Building the Kantorovich potential of five electrons on 13 sites of a simple cubic lattice

A finite lattice model has five electrons, at most one per site. The sites are A (1,1,0), B (2,1,0), C (2,2,0), D (0,0,1), E (1,0,1), F (2,0,1), G (1,1,1), H (2,1,1), J (1,2,1), K (1,1,2), L (0,2,2), M (1,2,2), P (0,2,3). The softened Coulomb pair energy 200/√(r² + 2) is rounded to w = 115, 100, 89, 82, 76, 71, 63, 60, 55, 53, 52, 50 at squared distances r² = 1, 2, 3, 4, 5, 6, 8, 9, 11, 12, 13, 14. The mean occupations are ρ = A 0.6, B 0.2, C 0.1, D 0.4, E 0.6, F 0.2, G 0.5, H 0.1, J 0.4, K 0.4, L 0.6, M 0.3, P 0.6. A plan is a mixture of configurations (lists of occupied sites) with these means, and V is the least mean repulsion of any plan. No quantum state with these occupations has less.

The pair energies are
    B   C  D   E   F   G   H   J   K   L   M   P
A 115 100 89 100  89 115 100 100  82  71  76  55
B     115 71  89 100 100 115  89  76  60  71  50
C         60  71  76  89 100 100  71  63  76  52
D            115  82 100  76  76  89  76  71  63
E                115 115 100  82 100  71  76  60
F                    100 115  76  89  60  71  53
G                        115 115 115  89 100  71
H                            100 100  71  89  60
J                                100 100 115  76
K                                    100 115  89
L                                        115 115
M                                            100

Given any potential u on the sites, call a configuration's repulsion minus its sum of u its net energy. If c is the lowest of the 1287 net energies, averaging gives V ≥ c + Σ u_i ρ_i. Start from the Hartree potential Σ_{j≠i} w_ij ρ_j, rounded: u = A 385, B 397, C 380, D 387, E 396, F 399, G 456, H 449, J 430, K 440, L 381, M 436, P 327. The lowest is CDHKM, with c = 847 − 380 − 387 − 449 − 440 − 436 = −1245, so V ≥ −1245 + 1997.1 = 752.1.

If every lowest configuration has at most k electrons in a set S, but ρ(S) > k, raising u on S by δ gains δ(ρ(S) − k), until a fuller configuration ties. Each step scans many sets for an S with a large gain. It lists the configurations that are lowest, then one that ties with them soonest and its present net energy.
1. S = AEGJKLMP has ρ = 4 but gets 2 from CDHKM. BDJKM has 3 there, at 873 − 397 − 387 − 430 − 440 − 436 = −1217, so δ = 28. Now u = (413, 397, 380, 387, 424, 399, 484, 449, 458, 468, 409, 464, 355), c = −1301, V ≥ 808.1.
2. S = ADEGJKLP has ρ = 4.1 but gets at most 3 from BDJKM, CDHKM. BEJKP has 4 there, at 811 − 397 − 424 − 458 − 468 − 355 = −1291, so δ = 10. Now u = (423, 397, 380, 397, 434, 399, 494, 449, 468, 478, 419, 464, 365), c = −1331, V ≥ 819.1.
3. S = ADEFLP has ρ = 3 but gets at most 2 from BDJKM, BEJKP. AEJKP has 3 there, at 844 − 423 − 434 − 468 − 478 − 365 = −1324, so δ = 7. Now u = (430, 397, 380, 404, 441, 406, 494, 449, 468, 478, 426, 464, 372), c = −1345, V ≥ 826.1.
4. S = ABDEFGLP has ρ = 3.7 but gets 3 from AEJKP, AFJKP, BEJKP. AFGMP has 4 there, at 830 − 430 − 406 − 494 − 464 − 372 = −1336, so δ = 9. Now u = (439, 406, 380, 413, 450, 415, 503, 449, 468, 478, 435, 464, 381), c = −1372, V ≥ 832.4.
5. S = LP has ρ = 1.2 but gets 1 from AEJKP, AFGMP, AFJKP, BEGLM, BEGMP, BEJKP. AFGLP has 2 there, at 818 − 439 − 415 − 503 − 435 − 381 = −1355, so δ = 17. Now u = (439, 406, 380, 413, 450, 415, 503, 449, 468, 478, 452, 464, 398), c = −1389, V ≥ 835.8.
6. S = CDH has ρ = 0.6 but gets none from AEJKP, AFGLP, AFGMP, AFJKP, BEGLM, BEGLP, BEGMP, BEJKP. BDGMP has 1 there, at 797 − 406 − 413 − 503 − 464 − 398 = −1387, so δ = 2. Now u = (439, 406, 382, 415, 450, 415, 503, 451, 468, 478, 452, 464, 398), c = −1389, V ≥ 837.
7. S = DJL has ρ = 1.4 but gets at most 1 from AEJKP, AFGLP, AFGMP, AFJKP, BDGMP, BEGLM, BEGLP, BEGMP, BEJKP, CEGLP. ADHLM has 2 there, at 834 − 439 − 415 − 451 − 452 − 464 = −1387, so δ = 2. Now u = (439, 406, 382, 417, 450, 415, 503, 451, 470, 478, 454, 464, 398), c = −1391, V ≥ 837.8.
8. S = ADEGJL has ρ = 3.1 but gets at most 3 from ADHLM, AEJKP, AFGLP, AFJKP, BDGLM, BDGMP, BEGLM, BEGLP, BEJKL, BEJKP, CEGLP, DFGJP. AEJKL has 4 there, at 906 − 439 − 450 − 470 − 478 − 454 = −1385, so δ = 6. Now u = (445, 406, 382, 423, 456, 415, 509, 451, 476, 478, 460, 464, 398), c = −1409, V ≥ 838.4.
9. S = ABCDEFGHK has ρ = 3.1 but gets 3 from ADHLM, AEJKL, AEJKP, AFGLP, BDGLM, BEGLM, BEGLP, BEJKL, CEGLP, DFGJL, DFGJP. ADHKL has 4 there, at 854 − 445 − 423 − 451 − 478 − 460 = −1403, so δ = 6. Now u = (451, 412, 388, 429, 462, 421, 515, 457, 476, 484, 460, 464, 398), c = −1427, V ≥ 839.
10. S = ADEG has ρ = 2.1 but gets at most 2 from ADHKL, ADHLM, AEJKL, AEJKP, AFGLP, BDGLM, BEGLM, BEGLP, BEJKL, CEGLP, DFGJL, DFGJP. AEGLM has 3 there, at 928 − 451 − 462 − 515 − 460 − 464 = −1424, so δ = 3. Now u = (454, 412, 388, 432, 465, 421, 518, 457, 476, 484, 460, 464, 398), c = −1433, V ≥ 839.3.
11. S = ABCDEF has ρ = 2.1 but gets 2 from ADHKL, ADHLM, AEGLM, AEGLP, AEJKL, AEJKP, AFGLP, BDGLM, BEGLM, BEGLP, CEGLP, DFGJL, DFGJP. ADFLM has 3 there, at 800 − 454 − 432 − 421 − 460 − 464 = −1431, so δ = 2. Now u = (456, 414, 390, 434, 467, 423, 518, 457, 476, 484, 460, 464, 398), c = −1437, V ≥ 839.5.

The lowest configurations can now be mixed into ρ, and such a plan attains the bound:
probability | configuration | repulsion | sum of u
0.3 | AEJKP | 100 + 100 + 82 + 55 + 82 + 100 + 60 + 100 + 76 + 89 = 844 | 2281
0.1 | ADFLM | 89 + 89 + 71 + 76 + 82 + 76 + 71 + 60 + 71 + 115 = 800 | 2237
0.1 | ADHKL | 89 + 100 + 82 + 71 + 76 + 89 + 76 + 100 + 71 + 100 = 854 | 2291
0.1 | AEGLM | 100 + 115 + 71 + 76 + 115 + 71 + 76 + 89 + 100 + 115 = 928 | 2365
0.1 | BDGLM | 71 + 100 + 60 + 71 + 100 + 76 + 71 + 89 + 100 + 115 = 853 | 2290
0.1 | BEGLP | 89 + 100 + 60 + 50 + 115 + 71 + 60 + 89 + 71 + 115 = 820 | 2257
0.1 | CEGLP | 71 + 89 + 63 + 52 + 115 + 71 + 60 + 89 + 71 + 115 = 796 | 2233
0.1 | DFGJP | 82 + 100 + 76 + 63 + 100 + 76 + 53 + 115 + 71 + 76 = 812 | 2249
Hence V = 0.3·844 + 0.1·800 + 0.1·854 + 0.1·928 + 0.1·853 + 0.1·820 + 0.1·796 + 0.1·812 = 839.5, which is 159.03 below the mean field, Σ_{i<j} w_ij ρ_i ρ_j = 998.53. Relative to that 159.03, the gap was 55% initially, 8.4% after step 3, 1.6% after step 6, 0.31% after step 9 and 0.13% after step 10.